The equation of state of the Hubbard model on the square lattice with flux π

Spin-½ electrons move on an infinite two-dimensional lattice with sites A and B in each cell. Each cell's bonds, with the far end's cell offset in brackets, are of two types:
  α: A–B, B–A(1,0), with t = 1
  β: A–A(0,1), with t = 1; B–B(0,1), with t = −1
Each site has four bonds.

  H = −Σ_bonds t T_ij + Σ_sites U d_i,

with T_ij = Σ_σ (c†_iσ c_jσ + h.c.), n_i = n_i↑ + n_i↓ and d_i = n_i↑ n_i↓. Here U = 5. Let e(n) be the ground-state energy per site at n electrons per site. What do bounds on it prove about the chemical potential, the charge gap at n = 1 and phase separation?

Bounds are rounded outwards (lower ones down, upper ones up), and the lines' intercepts down; a tiny safety margin can shift even round values. Percentages come from the printed numbers.

Lower bounds come from Anderson's argument. In a symmetry-averaged state equivalent terms have equal means, so one cell of H − μ Σ n_i has the same mean as any cluster operator h with the same total coefficient for each type of term. That mean is at least the lowest level of h over all particle numbers. All sites are equivalent. Symmetries may change signs of c, so within a type a hopping on a bond of opposite t counts with a minus sign. The coefficients are optimized on the sites A00 B00 B01 A10, and then on B00 A01 B01 A02 B02 B03 A11 A12, there with T_ij and S_i·S_j allowed on further pairs (S_i the spin at i), in 4 s a point. Sites are named by position, so B10 is site B of cell (1,0). Upper bounds are from mean-field states or strips in matrix-product states of bond dimension up to 64. The gap between the two is given relative to the energy that the upper bound gains over uncorrelated sites, filled at random so as to minimize just the on-site terms.

At n = 1, with sites numbered from 1 as listed, the coefficients on four sites, at μ = 2.5, round to
  h = −2(T_12 + T_24)/2 + 2 T_23 + 8.32 d_2 + 1.68 d_3 − 4.16 n_2 − 0.84 n_3.
With 0, 1, 2, … electrons the lowest levels are about 0.00, −5.41, −7.89, −7.972, −7.972, −7.972, −7.89, −5.41, 0.00. The proved minimum gives e ≥ [−7.9720 + 2.5 × 2]/2 = −1.486.

The table's other lower bounds, including all those on 8 sites, come from separate certificates that are not shown. Unless stated otherwise, what follows uses the better lower bound in each row. Each certificate holds at every density, as a line of slope μ below e(n).
n | lower bound, 4 sites | lower bound, 8 sites | upper bound | uncorrelated sites | gap | the better bound's line
1/4 | −1.001 | −0.708 | −0.589 | 0 | 20% | −0.001 − 2.828n
1/2 | −1.777 | −1.244 | −0.958 | 0 | 30% | −0.406 − 1.677n
3/4 | −1.853 | −1.429 | −1.004 | 0 | 42% | −1.81 + 0.508n
1 | −1.486 | −1.056 | −0.781 | 0 | 35% | −3.54 + 2.484n
5/4 | −0.603 | −0.179 | 0.246 | 1.250 | 42% | −5.807 + 4.502n
Exactly, e(0) = 0 and e(2) = 5.

Since e is convex, its slopes on either side of n lie between those of any chords to a lower and a higher density. The best chords give:
  n = 1/4: μ ≥ (−0.708 − 0)/0.25 ≥ −2.84 and μ ≤ (−0.958 + 0.708)/0.25 ≤ −1.00
  n = 1/2: μ ≥ (−1.244 − 0)/0.5 ≥ −2.49 and μ ≤ (−0.781 + 1.244)/0.5 ≤ 0.93
  n = 3/4: μ ≥ (−1.429 + 0.589)/0.5 ≥ −1.68 and μ ≤ (−0.781 + 1.429)/0.25 ≤ 2.60
  n = 1: μ ≥ (−1.056 + 0.958)/0.5 ≥ −0.20 and μ ≤ (0.246 + 1.056)/0.25 ≤ 5.21
  n = 5/4: μ ≥ (−0.179 + 0.781)/0.25 ≥ 2.40 and μ ≤ (5 + 0.179)/0.75 ≤ 6.91
The charge gap at n = 1, the jump of the slope, is at most 5.21 + 0.20 = 5.41. Chords cannot show that it is positive.

If two densities coexist, e is linear between them. That rules out these pairs, and any that enclose them:
  0 and 3/4: mixed with weights 2/3 and 1/3, they have energy at least −0.477, but e(1/4) ≤ −0.589;
  1/4 and 1: mixed with weights 2/3 and 1/3, they have energy at least −0.824, but e(1/2) ≤ −0.958;
  1/2 and 5/4: mixed with weights 1/3 and 2/3, they have energy at least −0.534, but e(1) ≤ −0.781;
  1 and 2: mixed with weights 3/4 and 1/4, they have energy at least 0.458, but e(5/4) ≤ 0.246.

At a given μ the density minimizes e − μn. A line a + sn and a trial value Φ of e − μn then require a + (s − μ)n ≤ Φ.
  At μ = −1.5 the state with n = 1/4 reaches −0.214, so n ≥ (−0.214 + 0.001)/(−2.828 + 1.5) ≥ 0.16 and n ≤ (−0.214 + 1.810)/(0.508 + 1.5) ≤ 0.80.
  At μ = 0 the state with n = 3/4 reaches −1.004, so n ≥ (−1.004 + 0.406)/(−1.677) ≥ 0.35 and n ≤ (−1.004 + 3.540)/2.484 ≤ 1.03.
  At μ = 1.5 the state with n = 1 reaches −2.281, so n ≥ (−2.281 + 0.406)/(−1.677 − 1.5) ≥ 0.59 and n ≤ (−2.281 + 5.807)/(4.502 − 1.5) ≤ 1.18.
  At μ = 3 the state with n = 1 reaches −3.781, so n ≥ (−3.781 + 1.810)/(0.508 − 3) ≥ 0.79 and n ≤ (−3.781 + 5.807)/(4.502 − 3) ≤ 1.35.